Frustrating spins 1/2 and 5/2 on a pair of butterflies linked at the wing tips

Sites 1, 2, 5, 6 have spin s = 1/2; sites 3, 4, 7, 8 have spin s = 5/2. H = Σ J Sᵢ·Sⱼ over 12 bonds:
J = 2 on 1–3, 1–4, 2–3, 2–4, 5–7, 5–8
J = 1 on 3–7, 4–8, 5–6
J = x on 1–2, 6–7, 6–8
As x rises from 0, bound the first point x* at which the ground state's total spin changes.

Bounds are rounded outwards (lower ones down, upper ones up), and the intercepts and slopes of the states' lines are rounded up. Percentages come from the printed bounds.

Write H = A + xB. For x ≤ 0, Lieb–Mattis applies to the sublattices {1,2,6,7,8} and {3,4,5}, of spins 3×1/2 + 2×5/2 = 13/2 and 2×5/2 + 1/2 = 11/2, so S = 1. Let E be the lowest energy with S = 1, and F that of the other 12 sectors. Certified diagonalization (0.1 s) gives, at x = 0:
S | multiplets | energy ≥ | slope ⟨B⟩ ≤
0 | 78 | −33.169 | −2.663
1 | 216 | −33.561 | 2.009
2 | 312 | −32.521 | 1.740
3 | 360 | −30.852 | 1.706
4 | 360 | −28.547 | 1.783
The 8 sectors left out have energy ≥ −25.603.

Split B into solvable pieces, with S(…) summing spins:
  S₆·S(7,8) ≥ −(1/2)×(5 + 1) = −3
  S₁·S₂ ≥ −(1/2)×(1/2 + 1) = −0.75
So B ≥ −3 − 0.75 = −3.75. By Weyl, F ≥ −33.169 − 3.75x while E's state at x = 0 gives E ≤ −33.56 + 2.009x, so x* ≥ 0.391/5.759 ≥ 0.0678.

E and F are concave, so they lie above their chords and below their states' lines ⟨A⟩ + x⟨B⟩. The spin holds while one of E's lines is under F's chords, and has changed once one of F's lines is under E's chords. A coarse scan first finds the spin changed at x = 0.5, so start there.
x = 0.5: E ≥ −33.872 with line −32.672 − 2.399x, and F ≥ −34.504 (S = 0) with line −33.166 − 2.673x.
  −33.56 + 2.009x minus F's chord is −0.391 at 0 and 1.9485 at 0.5, so x* ≥ 0.5×0.391/2.3395 ≥ 0.083.
  S = 0's line from x = 0, −33.168 − 2.663x, minus E's chord is 0.393 at 0 and −0.6275 at 0.5, so x* ≤ 0.5×0.393/1.0205 ≤ 0.20.
x = 0.15: E ≥ −33.35 with line −33.426 + 0.508x, and F ≥ −33.569 (S = 0) with line −33.168 − 2.667x.
  −33.168 − 2.667x minus E's chord is 0.393 at 0 and −0.21805 at 0.15, so x* ≤ 0.15×0.393/0.61105 ≤ 0.097.
x = 0.09: E ≥ −33.4065 with line −33.5258 + 1.3258x, and F ≥ −33.4084 (S = 0) with line −33.1684 − 2.6657x.
  −33.5258 + 1.3258x minus F's chord is −0.3568 at 0 and 0.001922 at 0.09, so x* ≥ 0.09×0.3568/0.358722 ≥ 0.08951.
  −33.1684 − 2.6657x minus E's chord is 0.3926 at 0 and −0.001813 at 0.09, so x* ≤ 0.09×0.3926/0.394413 ≤ 0.08959.

So 0.08951 ≤ x* ≤ 0.08959. The width is 0.089% of the lower end, and Weyl's bound reached 76% of that end. To first order in x, S = 0 would cross at (−33.169 + 33.561)/(2.009 + 2.663) ≈ 0.0839. Classical spins start to cant near 0.0952. Further diagonalization finds a ground state with S = 0 at x = 0.0898, 0.5, 1, 1.5, 2, 3, 5 and 10.